The Hartree–Fock weight in PH⁺, from energy moments

PH⁺ has a bond of 1.43 Å, with z pointing from P to H. Ĥ is the Coulomb Hamiltonian of 5 electrons in all 10 6-31G orbitals outside a frozen core of 10 electrons, where Hartree–Fock (ROHF) fills 4σ² 5σ² 2π¹. Its rounded integrals define a finite-basis problem, not the continuum one. Energies are in mEh, with totals counted from E(ROHF) = −340.881 Eh. The spin-averaged Fock levels are 4σ −1111 (78% on P), 5σ −763 (73% on P), 2π −476/−324, 6σ −72, 7σ 96, 8σ 182, 3π 190/194 and 9σ 847. Percentages are uncertified weights of orbitals on atoms and, below, of vectors in excitations i → a of the ROHF determinant (only the largest are listed).

ψ is the lowest of 820 ²B₁ states (in C₂v), with energy E₀. Bound w = |⟨Φ|ψ⟩|², for the ROHF determinant Φ, from its Lanczos coefficients a_k (diagonal) and b_k, which encode its energy moments, and a sharp floor under the second level. Bounds are rounded outwards. Widths are taken from the printed bounds; other table entries, intermediate steps and diagnostics use unrounded values.

As exceptions, (V/D)², the share of the variance and the share of the slack come from the printed numbers.

The second ²B₁ level (89% 5σ² → 2π²), rounded down, is β = 266. A verified Cholesky factorization of Ĥ − β plus a rank-one term proves that only ψ lies below it (this step needs the whole matrix, and is not timed below). So w is Φ's whole weight below 266. These are the heaviest excitations in ψ, each with the norm V and mean energy D of its part of ĤΦ, and the first-order weight (V/D)² (all uncertified):
excitation | coupling V | energy D | (V/D)² | weight in ψ
5σ² → 6σ² | 79 | 913 | 0.0075 | 0.0077
5σ² → 2π² | 30 | 329 | 0.0083 | 0.0051
4σ² → 2π² | 71 | 1014 | 0.0049 | 0.0051
4σ 5σ → 2π² | 40 | 728 | 0.0030 | 0.0051
4σ → 6σ | 33 | 772 | 0.0018 | 0.0019

Their V² make up 24% of the variance, b₁² = 247.63². With a₁ = 0, Cantelli's inequality gives w ≥ 266²/(266² + 247.63²) ≈ 0.535. Next, a₂ = 1623.27, so the Ritz values are 811.635 ∓ √(811.635² + 247.63²) = −36.94 and 1660.21. As E₀ is below the first, averaging (Ĥ − 1660.21)² in Φ gives w ≤ (247.63² + 1660.21²)/1697.15² ≈ 0.979 (Gauss). For the other side, the pivots of the Lanczos matrix minus β start from d₁ = −266, with d₂ = 1623.27 − 266 + 247.63²/266 = 1587.8. Closing the chain with a* = β + b₂²/d₂ = 266 + 762.40²/1587.8 = 632.1 makes β an eigenvalue, with the levels −70.7, 266 and 2060.1 (Gauss–Radau) and the lowest eigenvector (1, −0.2856, 0.3099). No spectrum with these moments has less weight below β (Chebyshev–Markov–Stieltjes), so w ≥ 1/(1 + 0.2856² + 0.3099²) ≈ 0.849.

Repeating this for 10 steps (6 ms to find a_k and b_k), the lowest levels also enclose E₀ (Lehmann, Ritz). The last column uses the uncertified w = 0.95625:
k | a_k | b_k | d_k | a* | E₀ ≥ | E₀ ≤ | w ≥ | w ≤ | width/(1 − w)
1 | 0 | 248 | −266 | 35 | −230.6 | 0 | 0.535 | 1 | 11
2 | 1623 | 762 | 1588 | 632 | −70.8 | −36.9 | 0.849 | 0.979 | 3.0
3 | 2072 | 884 | 1440 | 808 | −51.3 | −44.0 | 0.928 | 0.966 | 0.87
4 | 2416 | 1248 | 1608 | 1234 | −47.9 | −45.5 | 0.946 | 0.961 | 0.34
5 | 2998 | 1301 | 1764 | 1225 | −46.79 | −46.07 | 0.9533 | 0.9588 | 0.13
6 | 2994 | 1553 | 1769 | 1629 | −46.52 | −46.23 | 0.9554 | 0.9579 | 0.057
7 | 2796 | 1455 | 1167 | 2080 | −46.46 | −46.33 | 0.9559 | 0.9572 | 0.030
8 | 3377 | 1438 | 1297 | 1860 | −46.433 | −46.384 | 0.95613 | 0.95669 | 0.013
9 | 2905 | 1436 | 1045 | 2240 | −46.427 | −46.407 | 0.95619 | 0.95644 | 0.0057
10 | 3454 | 1408 | 1214 | 1898 | −46.4238 | −46.4171 | 0.956228 | 0.956323 | 0.0022

At k = 3, 74% of the slack is in the lower bound, whose spectrum puts 0.049 at 266. The true second level has 0.0036, and the heaviest excited levels have 0.0036 at 267 (89% 5σ² → 2π²), 0.0059 at 655 (64% 4σ 5σ → 2π²) and 0.0054 at 752 (70% 4σ → 6σ), uncertified. Lowering β to 110 or 16 would leave w ≥ 0.848 or 0.529. Knowing E₀ = −46.42 would give Eckart's w ≥ 266/312.42 ≈ 0.851, and Gordon's w ≤ 1/(1 + (46.42/247.63)²) ≈ 0.967, and then [0.938, 0.960] at k = 2, [0.9525, 0.9575] at k = 3 and [0.9552, 0.9569] at k = 4.

Varying P–H, with new orbitals each time:
P–H | b₁ | a₂ | b₂ | β | w ≥ (Cantelli) | w at k = 2 | w later | heaviest excitation
1.20 Å | 249 | 1886 | 849 | 283 | 0.563 | [0.870, 0.984] | [0.9620, 0.9649] at k = 6 | 0.87% 5σ² → 2π²
1.43 Å | 248 | 1623 | 762 | 266 | 0.535 | [0.849, 0.979] | [0.9554, 0.9579] at k = 6 | 0.77% 5σ² → 6σ²
1.70 Å | 245 | 1386 | 724 | 191 | 0.377 | [0.751, 0.972] | [0.9366, 0.9413] at k = 6 | 2.2% 5σ² → 6σ²
1.90 Å | 243 | 1263 | 721 | 120 | 0.195 | [0.584, 0.967] | [0.9138, 0.9181] at k = 8 | 4.1% 5σ² → 6σ²
2.30 Å | 242 | 1112 | 730 | 20 | 0.006 | [0.157, 0.959] | [0.8240, 0.8282] at k = 13 | 10% 5σ² → 6σ²

So w falls at each step from 1.20 Å to 2.30 Å.